Lower bounds from smaller clusters, for charges (+3, −2, −2, +2) of masses (3, 1.5, 1.5, 1)

Four point charges move in continuous three-dimensional space, with H = Σ pᵢ²/2mᵢ + Σᵢ<ⱼ qᵢqⱼ/rᵢⱼ and ħ = 1. Particles 1 to 4 have charges +3, −2, −2, +2 and masses 3, 1.5, 1.5, 1. E is the bottom of the spectrum, at zero total momentum, with identical particles symmetric in space. Labels such as 12 name groups of particles. Bound E by splitting H.

Bounds are rounded outwards (lower ones down, upper ones up). Gaps, and percentages of them, come from the printed numbers.

If H is split into pieces, E is at least the sum of their ground energies. An attraction −g/r with kinetic energy νk²/2, where the momentum k is conjugate to the separation, has the ground energy −g²/(2ν). An isolated pair has ν = 1/mᵢ + 1/mⱼ:
attracting pairs | g | ν | energy alone
12, 13 | 6 | 1 | −18
24, 34 | 4 | 5/3 | −4.8

Drop the repulsions (14, 23) and divide each particle's kinetic energy equally among its attractions. Rounded down, the pairs get ν₁₂ = ν₁₃ = 0.5; ν₂₄ = ν₃₄ = 5/6, so E ≥ −½[2 × 36/0.5 + 2 × 16/(5/6)] = −91.200. Better, particle 1 gives 0.5 to 12 and 0.5 to 13; 2 gives 0.95 to 12 and 0.05 to 24; 3 gives 0.95 to 13 and 0.05 to 34; 4 gives 0.5 to 24 and 0.5 to 34. Then ν₁₂ = ν₁₃ = 0.8; ν₂₄ = ν₃₄ = 8/15, and E ≥ −½[2 × 36/0.8 + 2 × 16/(8/15)] = −75.000.

At zero total momentum p₁ can be eliminated, and any combination Σcₙpₙ with cⱼ − cᵢ = 1 (and c₁ = 0) is conjugate to the separation of i and j. A semidefinite program picks
k₁₂ = p₂ + 0.21p₃ + 0.41p₄, ν₁₂ = 0.894
k₁₃ = 0.21p₂ + p₃ + 0.41p₄, ν₁₃ = 0.894
k₂₄ = −0.25p₂ + 0.09p₃ + 0.75p₄, ν₂₄ = 0.914
k₃₄ = 0.09p₂ − 0.25p₃ + 0.75p₄, ν₃₄ = 0.914
To three decimals, Σνk² is 0.998p₂² + 0.998p₃² + 1.329p₄² + 0.669p₂·p₃ + 0.668p₂·p₄ + 0.668p₃·p₄, and twice the kinetic energy is p₂² + p₃² + 1.333p₄² + 0.667p₂·p₃ + 0.667p₂·p₄ + 0.667p₃·p₄. Unrounded, the latter minus the former is positive semidefinite. So E ≥ −½[2 × 36/0.894 + 2 × 16/0.914] ≥ −57.774.

A triple can also keep part of a repulsion. Each takes a positive part of the kinetic form, which fixes its three ν (rounded here, with their shares of the isolated values; the rest of each is spent in triples that lack that pair). Its energy is at least inf (hφ)/φ for its Hamiltonian h and any φ > 0 (Barta). Here log φ is a polynomial of 255 terms in compactified distances, and Bernstein expansions verify the infimum. With optimized shares:
123: potential −3.9/r₁₂ − 3.9/r₁₃ + 4/r₂₃, with ν₁₂ = 0.5914 (59%), ν₁₃ = 0.5914 (59%), ν₂₃ = 0.4512 (34%). Its pair 12 alone would have −12.86, and the triple is above −13.4293.
124 (and likewise 134): potential −2.1/r₁₂ − 4/r₂₄ + 3/r₁₄, with ν₁₂ = 0.4040 (40%), ν₂₄ = 1.2087 (73%), ν₁₄ = 0.4292 (32%). Its pair 24 alone would have −6.619, and the triple is above −6.6662.
No attraction goes to 234. So E ≥ −13.4293 − 2 × 6.6662 ≥ −26.762.

From above, 200 correlated Gaussians give E ≤ −25.158, in ball arithmetic. Relative to that energy:
pieces | E ≥ | gap | seconds
pairs, equal shares | −91.200 | 263% | –
pairs, tuned shares | −75.000 | 198% | –
pairs, mixed momenta | −57.774 | 130% | 0.01
triples | −26.762 | 6.4% | 56
Thus −26.762 ≤ E ≤ −25.158, from the row for triples. Triples close 95% of the gap that pairs leave.

The rest is uncertified. The triples' own trial energies add up to −26.575, so up to about 12% of their gap comes from bounding them, and the rest from the splitting. With the repulsions dropped, the best triples would give about −56.5. In the Gaussian state the repulsion is 8.46 (14) and 10.3 (23), or 58% of the pairs' gap of 32.616. Each triple's mean in that state exceeds its bound. The last column is the loss, relative to |E|, of the best splitting without that triple and its copies.
triple | mean | excess, over all copies | loss without it
123 | −12.8345 | 0.5948 | 44%
124 (×2) | −6.1622 | 1.0080 | 56%

The relaxations' optimal ⟨1/r⟩, beside the Gaussian state's:
pairs | coupling | pairs' optimum | triples' optimum | Gaussians
12, 13 | −6 | 6.71 | 4.5 | 4.68
14 | +6 | dropped | 1.5 | 1.41
23 | +4 | dropped | 2.1 | 2.58
24, 34 | −4 | 4.38 | 2.1 | 1.61